Four electrons in a quartic double well, in one dimension

Four electrons (ħ = m = 1) move in the continuum on the whole line, in the potential v(x) = 0.1x⁴ − 0.2x². They have the softened Coulomb repulsion w(r) = 0.5/√(r² + 1). E is the lowest singlet, and E′ the lowest triplet.

Bounds, including those on v, orbital energies and Onsager's cost, are rounded outwards (lower ones down, upper ones up). Tabulated gaps and the percentage recovered come from the printed numbers.

Cutting the line at ±5 with Neumann conditions can only lower E, and v ≥ 57.500 outside. With one, two, three or four electrons out there, their repulsion dropped and the rest bounded as below, the energy is at least 2.037 + 57.500 = 59.537, 0.695 + 2 × 57.500 = 115.695, 0.169 + 3 × 57.500 = 172.669 or 4 × 57.500 = 230.000. So a lower bound for |x| < 5 holds on the whole line, up to 59.537.

Inside the cuts, orbitals 1 to 4 have energies of at least 0.169, 0.776, 1.735, 2.852. Dropping w gives E ≥ 2 × 0.169 + 2 × 0.776 = 1.890.

Onsager: w is positive definite, so the four electrons with countercharges 1, 0.9, 0.9 and 1 at −1.5, −0.5, 0.5 and 1.5 have energy ≥ 0, self-terms included. In place of their repulsion, v gains w(|x + 1.5|) + 0.9w(|x + 0.5|) + 0.9w(|x − 0.5|) + w(|x − 1.5|), at a cost of ½(4 + 1² + 0.9² + 0.9² + 1²)w(0) + 2.61w(1) + 1.8w(2) + w(3) ≤ 3.389. The new levels inside the cuts give E ≥ 2 × 1.461 + 2 × 1.980 − 3.389 = 3.493, recovering 89% of w's effect (about 1.80).

A preliminary trial state gives E ≤ 3.69. Bazley's inequality w ≥ P[P(w + c)⁻¹P]⁻¹P − c holds for any projection P and shift c > 0. If P keeps the orbital products with energy under the cutoff 3.69 + 6c, all others stay at or above 3.69, and a finite matrix gives the bound. Projected singly, the pairs in the orbitals (1,1,2,2), even or odd under exchange, would trade means for harmonic means:
pair | number | ⟨w⟩ | 1/⟨1/(w + 0.2)⟩ − 0.2
(1,1) even | 1 | 0.364 | 0.344
(1,2) odd | 3 | 0.322 − 0.072 ≈ 0.250 | 0.238
(1,2) even | 1 | 0.322 + 0.072 ≈ 0.394 | 0.378
(2,2) even | 1 | 0.313 | 0.279
First order is about 1.890 + 0.364 + 3 × 0.250 + 0.394 + 0.313 ≈ 3.711. The cutoff 4.89 keeps seven singlets and gives 3.672. The best trial state's main configurations in the first eight orbitals have these uncertified weights.
orbitals | energy | in that matrix's lowest state | in the best trial state
(1,1,2,2) | 2 × 0.169 + 2 × 0.776 = 1.890 | 0.9858 | 0.9848
(1,2,2,3) | 0.169 + 2 × 0.776 + 1.735 = 3.456 | 0.0096 | 0.0101
(1,1,2,4) | 2 × 0.169 + 0.776 + 2.852 = 3.966 | 0.0039 | 0.0042
(1,1,3,3) | 2 × 0.169 + 2 × 1.735 = 3.808 | 0.0006 | 0.0007
all others | – | 0.0001 | 0.0002

Rayleigh–Ritz with walls at ±5 gives upper bounds, and gaps are relative to w's effect, 1.80.
c | cutoff | Neumann states | lower | upper | gap | time
0.2 | 4.89 | 7 | 3.672 | 3.688 | 0.89% | 50 ms
0.5 | 6.69 | 19 | 3.6844 | 3.6869 | 0.14% | 70 ms
1 | 9.69 | 54 | 3.68612 | 3.68658 | 0.026% | 90 ms
2 | 15.69 | 213 | 3.686482 | 3.686518 | 0.0020% | 0.16 s
3 | 21.69 | 533 | 3.686504 | 3.686515 | 0.00061% | 0.43 s
At the fixed cutoff 15.69, c = 0.1 gives 3.686338, c = 1 gives 3.686459, c = 2 gives 3.686482 and c = 2.2 gives only the omitted states' 15.69 − 6 × 2.2 = 2.49. Altogether 3.686504 ≤ E ≤ 3.686515. Even without w, the enclosures of the orbital energies would leave a gap of 6.1×10⁻⁶.

The same method encloses the other states.
state | bound without w (inside the cuts) | main orbitals and weight | lower | upper | minus E
lowest triplet | 2.849 | (1,1,2,3), 99% | 4.598491 | 4.598503 | [0.911976, 0.911999]
lowest quintet | 5.532 | (1,2,3,4), over 99% | 7.066857 | 7.066874 | [3.380342, 3.380370]
The ratio of the quintet's excitation energy to the triplet's lies in [3.70651, 3.70665].

Other repulsions give:
w | E | E′ − E
0.05/√(r² + 1) | [2.07440, 2.07442] | [0.95338, 0.95342]
0.125/√(r² + 1) | [2.34616, 2.34617] | [0.94566, 0.94569]
0.25/√(r² + 1) | [2.79631, 2.79633] | [0.93354, 0.93358]
0.75/√(r² + 1) | [4.56374, 4.56376] | [0.89351, 0.89361]